Ising network of six spins with a uniform cavity mode

With Pauli matrices X, Y, Z, and no cut-off on the quanta, whose energy is the unit,
H = h + a†a + gV(a + a†), g = 0.4,
h = 0.5(X₁ + X₂ + X₃ + X₄ + X₅ + X₆) + 0.25(Z₁Z₂ + Z₂Z₃ + Z₂Z₄ + Z₂Z₅ + Z₂Z₆ + Z₃Z₄ + Z₃Z₅ + Z₃Z₆ + Z₄Z₅ + Z₄Z₆ + Z₅Z₆),
V = Z₁ + Z₂ + Z₃ + Z₄ + Z₅ + Z₆.
Enclose the lowest energy E.

Bounds are rounded outwards (lower ones down, upper ones up). Gaps come from the printed numbers.

h has the lowest level −3.212. With |A|² = A†A, dropping |a + gV|² leaves h − 0.16V² ≥ −4.319, where
V² = 6 + 2(Z₁Z₂ + Z₁Z₃ + Z₁Z₄ + Z₁Z₅ + Z₁Z₆ + Z₂Z₃ + Z₂Z₄ + Z₂Z₅ + Z₂Z₆ + Z₃Z₄ + Z₃Z₅ + Z₃Z₆ + Z₄Z₅ + Z₄Z₆ + Z₅Z₆).
The bound ignores the commutators
C = [h, V] = −i(Y₁ + Y₂ + Y₃ + Y₄ + Y₅ + Y₆),
D = [V, C] = −2(X₁ + X₂ + X₃ + X₄ + X₅ + X₆),
C†C = 6 + 2(Y₁Y₂ + Y₁Y₃ + Y₁Y₄ + Y₁Y₅ + Y₁Y₆ + Y₂Y₃ + Y₂Y₄ + Y₂Y₅ + Y₂Y₆ + Y₃Y₄ + Y₃Y₅ + Y₃Y₆ + Y₄Y₅ + Y₄Y₆ + Y₅Y₆).

Eigenstates have ⟨[H, Va]⟩ = ⟨(C − V)a − gV²⟩ = 0. Adding cg times this and its adjoint turns the square into |a + g(1 − c)V − gcC|², and leaves h − g²[(1 + c²)V² − c(1 − c)D + c²C†C]. Its lowest level, a lower bound on E for any c, is at least −4.253 at c = 0.05, −4.212 at 0.1, −4.199 at 0.15, −4.218 at 0.2 and −4.271 at 0.25 (near the best of eleven values tried, 20 ms in all). For c = 0.15 the operator is
h − 0.1636V² + 0.0204D − 0.0036C†C = −1.0032 + 0.4592(X₁ + X₂ + X₃ + X₄ + X₅ + X₆) − 0.0072(Y₁Y₂ + Y₁Y₃ + Y₁Y₄ + Y₁Y₅ + Y₁Y₆ + Y₂Y₃ + Y₂Y₄ + Y₂Y₅ + Y₂Y₆ + Y₃Y₄ + Y₃Y₅ + Y₃Y₆ + Y₄Y₅ + Y₄Y₆ + Y₅Y₆) − 0.0772(Z₁Z₂ + Z₂Z₃ + Z₂Z₄ + Z₂Z₅ + Z₂Z₆ + Z₃Z₄ + Z₃Z₅ + Z₃Z₆ + Z₄Z₅ + Z₄Z₆ + Z₅Z₆) − 0.3272(Z₁Z₃ + Z₁Z₄ + Z₁Z₅ + Z₁Z₆).

The adiabatic bound works with the coordinate q = (a + a†)/2 instead. The zero-point energy of an oscillator of frequency κ gives a†a ≥ (1 − κ²)q² − (1 − κ)/2, and what is left can be minimized at each q. The lowest level of h + 0.8qV is concave in q, so it lies above its chords, and its slope is at most 4.8 in size. At q = 0, ±0.4, …, ±2.8 it is at least −3.213, −3.445, −4.084, −5.058, −6.319, −7.819, −9.484, −11.247. With κ = 0.05 the worst piece is −0.319 − 3.75q + 0.9975q² − 0.475, at q ≈ 1.880, so E ≥ −4.319. A finer and wider grid gives −4.305 at κ = 0.05, and a coherent state at q = 2 gives E ≤ −3.818.

Ritz gives −3.438 with 1 quantum, −3.552 with 2, −3.710 with 4, −3.900 with 8 and −3.948006 with 16. From below, E ≥ x if every 64×64 pivot Fₙ = h + n − x − (n + 1)g²VFₙ₊₁⁻¹V is positive, where a completed square shows Fₙ ≥ n/2 for large n. With that and Ritz at 33 quanta, E is in [−3.9480588, −3.9480587] (0.2 s). Relative to the shift from h's level (≈ 0.736) the gaps are 50% (square), 34% (commutator) and 48% (adiabatic).

uncertified means | h | V² | D | C†C
lowest level at c = 0 | −1.62 | 16.85 | 9.93 | 2.30
at c = 0.15 | −1.14 | 19.77 | 9.09 | 2.44
Ritz state, with ⟨a†a⟩ ≈ 3.2 | −0.50 | 22.26 | 7.42 | 7.05

As g varies, with the lower bounds on the left:
g | square | commutator (c) | adiabatic (κ) | E | coherent state
0.1 | −3.249 | −3.235 (0.25) | −3.238 (0.95) | [−3.227, −3.226] | −3.212
0.2 | −3.367 | −3.311 (0.25) | −3.315 (0.8) | [−3.274, −3.273] | −3.212
0.3 | −3.618 | −3.489 (0.25) | −3.490 (0.5) | [−3.383, −3.382] | −3.212
0.4 | −4.319 | −4.199 (0.15) | −4.305 (0.05) | [−3.949, −3.948] | −3.818
0.6 | −10.494 | −10.484 (0.03) | −10.933 (0) | [−10.439, −10.438] | −10.428
0.8 | −20.428 | −20.424 (0.01) | −20.902 (0) | [−20.403, −20.402] | −20.399